Density-matrix bounds for HAlO as O–Al–H bends, (6e, 5o)

The model geometry is linear, with these bond lengths in Å: Al–O 1.60; Al–H 1.57. From there the angle O–Al–H is set to θ = 90°, 105°, 120°, 135°, 150°, 165° and 180°. At each point H is the Coulomb Hamiltonian of 6 electrons in the 5 natural orbitals of a ¹A′ CASSCF/def2-SVP solution, with 8 inner orbitals (7 a′, 1 a″) kept full. This finite model is defined by its integrals in double precision, and its lower bounds say nothing about the continuum.

Orbitals at 165° (Cs labels; main atomic weights):
1 (a′): on O; O 2s 79%, O 2p 15%
2 (a″): π(Al–O); O 2p 82%, Al 3p 17%
3 (a′): in-plane π(Al–O); O 2p 78%, Al 3p 15%
4 (a′): in-plane π*(Al–O); Al 3p 44%, O 2p 19%, non-valence 17%
5 (a″): π*(Al–O); Al 3p 62%, O 2p 16%, non-valence 22%

E(θ) is H's lowest singlet eigenvalue, in millihartree (mEh) from −317.167 hartree. The correlation energy will mean its depth below the restricted Hartree–Fock solution of H that is reached from Φ, the closed-shell determinant of these orbitals with most weight in that state. How do the lower bounds hold up along this path, and do MP2 or coupled cluster fall below them?

Energy bounds are rounded outwards (lower ones down, upper ones up), and MP2, CCSD and CCSD(T) energies towards E. The bounds' gaps, and the percentages that follow, come from the printed numbers.

⟨H⟩ is linear in the one- and two-electron density matrices (the moments), so its minimum under conditions that every state obeys is a lower bound, here certified in interval arithmetic. The minimizing moments are called the optimum. With annihilators a, occupations n = a†a and their total N, ⟨B†B⟩ ≥ 0 for any linear combination B of monomials aa (D), a†a† (Q) or a†a (G). For aaa (T1) or a†aa (T2), the three-electron terms cancel in ⟨B†B + BB†⟩ ≥ 0. The moments are spin-invariant, and obey the sum rules ⟨X(N − 6)⟩ = ⟨XS_z⟩ = 0 for X = 1 or a†a.

Full CI gives the trial state Ψ (¹A′), which is numerically exact, so the gaps below are the lower bounds' own slack.
θ | natural occupations | weight of Φ | correlation energy | E ≤
90° | 2.00 1.96 1.76 0.24 0.04 | 0.86 | 105 | −25.650
105° | 2.00 1.96 1.83 0.17 0.04 | 0.90 | 98.4 | −41.622
120° | 2.00 1.95 1.88 0.12 0.05 | 0.92 | 90.9 | −55.351
135° | 2.00 1.95 1.92 0.08 0.05 | 0.93 | 84.5 | −65.738
150° | 2.00 1.95 1.94 0.06 0.05 | 0.94 | 79.2 | −72.593
165° | 2.00 1.95 1.95 0.05 0.05 | 0.95 | 75.0 | −75.836
180° | 2.00 1.96 1.96 0.04 0.04 | 0.96 | 71.7 | −75.300

Lower bounds, with each gap as a share of the correlation energy:
θ | DQ | DQG | DQG+T1 | DQG+T1+T2
90° | −234 (198%) | −30.41 (4.5%) | −28.27 (2.5%) | −25.959 (0.29%)
105° | −259 (221%) | −46.11 (4.6%) | −44.33 (2.8%) | −42.058 (0.44%)
120° | −273 (239%) | −59.10 (4.1%) | −57.85 (2.7%) | −55.887 (0.59%)
135° | −276 (249%) | −68.78 (3.6%) | −67.91 (2.6%) | −66.315 (0.68%)
150° | −272.2 (252%) | −75.17 (3.3%) | −74.477 (2.4%) | −73.164 (0.72%)
165° | −264.9 (252%) | −78.11 (3.0%) | −77.494 (2.2%) | −76.371 (0.71%)
180° | −255.6 (251%) | −77.33 (2.8%) | −76.779 (2.1%) | −75.784 (0.68%)
mean seconds | 0.05 | 0.09 | 0.1 | 0.4

Next is the DQG optimum, uncertified. An eigenvalue is the least value of a condition's mean square over B with coefficients of norm 1 (– if above −10⁻⁵).
θ | DQG gap | largest difference from Ψ's occupations | T1 eigenvalue | T2 eigenvalue | gap closed by T1
90° | 4.76 | 0.011 | −0.0066 | −0.012 | 45%
105° | 4.488 | 0.013 | −0.0061 | −0.011 | 40%
120° | 3.749 | 0.011 | −0.0043 | −0.0082 | 33%
135° | 3.042 | 0.0077 | −0.0024 | −0.0051 | 29%
150° | 2.577 | 0.0051 | −0.0012 | −0.0028 | 27%
165° | 2.274 | 0.0041 | −0.00085 | −0.0018 | 27%
180° | 2.03 | 0.0036 | −0.00075 | −0.0015 | 27%

At 90°, where the DQG gap is largest in mEh, Ψ has the leading weights |22200⟩ 0.863, |22020⟩ 0.108, |21111⟩ 0.015 (digits are occupations of that point's natural orbitals, in order). The DQG optimum violates T2, for example on orbitals 2 [O 2pπ], 3 [in-plane π(Al–O)] and 5 [π*(Al–O)]. Take B₁ = a†₃↓a₃↑a₂↑ and B₂ = a†₅↓a₅↑a₂↑ (braces are anticommutators).
rounded mean of | Ψ | DQG
{B₁†, B₁} = n₂↑n₃↑(1−n₃↓) + (1−n₂↑)(1−n₃↑)n₃↓ = n₃↓ + n₂↑n₃↑ − n₂↑n₃↓ − n₃↑n₃↓ | 0.0036 | 0.0007
{B₂†, B₂} = n₂↑n₅↑(1−n₅↓) + (1−n₂↑)(1−n₅↑)n₅↓ | 0.0017 | 0.0006
{B₁†, B₂} = [n₂↑ + (1−n₂↑)]a†₃↑a†₅↓a₅↑a₃↓ = a†₃↑a†₅↓a₅↑a₃↓ | 0.0024 | 0.0042
In the last column the cross term's size exceeds the Cauchy–Schwarz limit √(0.0007×0.0006) = 0.0006. For B = B₁ − B₂, ⟨B†B + BB†⟩ = 0.0007 + 0.0006 − 2×0.0042 = −0.0071, against 0.0005 in Ψ. Alone, this 2×2 block gives E ≥ −29.89, closing 11% of the gap.

That optimum also violates T1, for example on orbitals 3 [in-plane π(Al–O)], 4 [in-plane π*(Al–O)] and 5 [π*(Al–O)]. Take B₁ = a₅↑a₄↑a₃↓ and B₂ = a₅↓a₄↑a₃↑.
rounded mean of | Ψ | DQG
{B₁†, B₁} = n₃↓n₄↑n₅↑ + (1−n₃↓)(1−n₄↑)(1−n₅↑) = 1 − n₃↓ − n₄↑ − n₅↑ + n₃↓n₄↑ + n₃↓n₅↑ + n₄↑n₅↑ | 0.0037 | 0.0012
{B₂†, B₂} = n₃↑n₄↑n₅↓ + (1−n₃↑)(1−n₄↑)(1−n₅↓) | 0.0018 | 0.0012
{B₁†, B₂} = [n₄↑ + (1−n₄↑)]a†₃↓a†₅↑a₅↓a₃↑ = a†₃↓a†₅↑a₅↓a₃↑ | 0.0024 | 0.0042
In the last column the cross term's size exceeds the Cauchy–Schwarz limit √(0.0012×0.0012) = 0.0012. For B = B₁ − B₂, ⟨B†B + BB†⟩ = 0.0012 + 0.0012 − 2×0.0042 = −0.0060, against 0.0007 in Ψ. Alone, this 2×2 block gives E ≥ −30.14, closing 5.7% of the gap.

At 165°, Ψ has the leading weights |22200⟩ 0.951, |21111⟩ 0.020, |22020⟩ 0.015. The DQG optimum violates T2, for example on orbitals 2 [π(Al–O)], 3 [in-plane π(Al–O)], 4 [in-plane π*(Al–O)] and 5 [π*(Al–O)]. Take B₁ = a†₄↓a₅↑a₄↑ and B₂ = a†₂↓a₄↑a₃↑.
rounded mean of | Ψ | DQG
{B₁†, B₁} = n₄↑(1−n₄↓)n₅↑ + (1−n₄↑)n₄↓(1−n₅↑) = n₄↓ − n₄↑n₄↓ + n₄↑n₅↑ − n₄↓n₅↑ | 0.0063 | 0.0062
{B₂†, B₂} = (1−n₂↓)n₃↑n₄↑ + n₂↓(1−n₃↑)(1−n₄↑) | 0.0004 | −0.0001
{B₁†, B₂} = −[n₄↑ + (1−n₄↑)]a†₂↓a†₅↑a₄↓a₃↑ = −a†₂↓a†₅↑a₄↓a₃↑ | 0.0016 | 0.0016
The last column's −0.0001 for B₂ is already impossible, and the cross term makes it worse. For B = B₁ − 3B₂, ⟨B†B + BB†⟩ = 0.0062 − 9×0.0001 − 6×0.0016 = −0.0043, against 0.0003 in Ψ. Alone, this 2×2 block gives E ≥ −78.06, closing 2.2% of the gap.

That optimum also violates T1, for example on orbitals 3 [in-plane π(Al–O)], 4 [in-plane π*(Al–O)] and 5 [π*(Al–O)]. Take B₁ = a₅↑a₄↑a₃↓ and B₂ = a₅↓a₄↑a₃↑.
rounded mean of | Ψ | DQG
{B₁†, B₁} = n₃↓n₄↑n₅↑ + (1−n₃↓)(1−n₄↑)(1−n₅↑) = 1 − n₃↓ − n₄↑ − n₅↑ + n₃↓n₄↑ + n₃↓n₅↑ + n₄↑n₅↑ | 0.0063 | 0.0062
{B₂†, B₂} = n₃↑n₄↑n₅↓ + (1−n₃↑)(1−n₄↑)(1−n₅↓) | 0.0011 | 0.0014
{B₁†, B₂} = [n₄↑ + (1−n₄↑)]a†₃↓a†₅↑a₅↓a₃↑ = a†₃↓a†₅↑a₅↓a₃↑ | 0.0026 | 0.0034
In the last column the cross term's size exceeds the Cauchy–Schwarz limit √(0.0062×0.0014) = 0.0029. For B = B₁ − 2B₂, ⟨B†B + BB†⟩ = 0.0062 + 4×0.0014 − 4×0.0034 = −0.0018, against 0.0003 in Ψ. Alone, this 2×2 block gives E ≥ −78.09, closing 0.9% of the gap.

At 180°, Ψ has the leading weights |22200⟩ 0.956, |21111⟩ 0.018, |22020⟩ 0.012. The DQG optimum violates T2, for example on orbitals 2, 3 [π(Al–O)] and 4, 5 [π*(Al–O)]. Take B₁ = a†₅↓a₅↑a₄↑ and B₂ = a†₃↓a₅↑a₂↑.
rounded mean of | Ψ | DQG
{B₁†, B₁} = n₄↑n₅↑(1−n₅↓) + (1−n₄↑)(1−n₅↑)n₅↓ = n₅↓ + n₄↑n₅↑ − n₄↑n₅↓ − n₅↑n₅↓ | 0.00605 | 0.00600
{B₂†, B₂} = n₂↑(1−n₃↓)n₅↑ + (1−n₂↑)n₃↓(1−n₅↑) | 0.00036 | −0.00009
{B₁†, B₂} = [n₅↑ + (1−n₅↑)]a†₃↓a†₄↑a₅↓a₂↑ = a†₃↓a†₄↑a₅↓a₂↑ | −0.00144 | −0.00136
The last column's −0.00009 for B₂ is already impossible, and the cross term makes it worse. For B = B₁ + 3B₂, ⟨B†B + BB†⟩ = 0.00600 − 9×0.00009 − 6×0.00136 = −0.00297, against 0.00065 in Ψ. Alone, this 2×2 block, the better of two tried, gives E ≥ −77.31, closing 1.0% of the gap.

MP2, CCSD (iterated from the CISD amplitudes) and CCSD(T) are floating-point values for the same H, on the restricted Hartree–Fock solution that Φ relaxes to.
θ | HOMO–LUMO gap (hartree) | MP2 | CCSD | CCSD(T)
90° | 0.40 | −8.1 | −23.83 | −24.93
105° | 0.46 | −29.0 | −39.5 | −40.91
120° | 0.55 | −45.5 | −53.2 | −54.67
135° | 0.64 | −57.2 | −63.80 | −65.14
150° | 0.73 | −64.5 | −71.03 | −72.07
165° | 0.82 | −67.9 | −74.59 | −75.39
180° | 0.87 | −67.7 | −74.27 | −74.91
All the values shown lie above the upper bounds, and so above E.

One point's lower bound and another's upper bound enclose E(180°) − E(165°), which the trial energies put at 0.536.
conditions | at least | at most | width over that
DQG | −77.33 − (−75.836) = −1.494 | −75.300 − (−78.11) = 2.81 | 803%
DQG+T1 | −76.779 − (−75.836) = −0.943 | −75.300 − (−77.494) = 2.194 | 585%
DQG+T1+T2 | −75.784 − (−75.836) = 0.052 | −75.300 − (−76.371) = 1.071 | 190%
DQG+T1+T2 proves that 165° is the lowest of these points in this orbital space, whereas DQG+T1 cannot rule out 180°.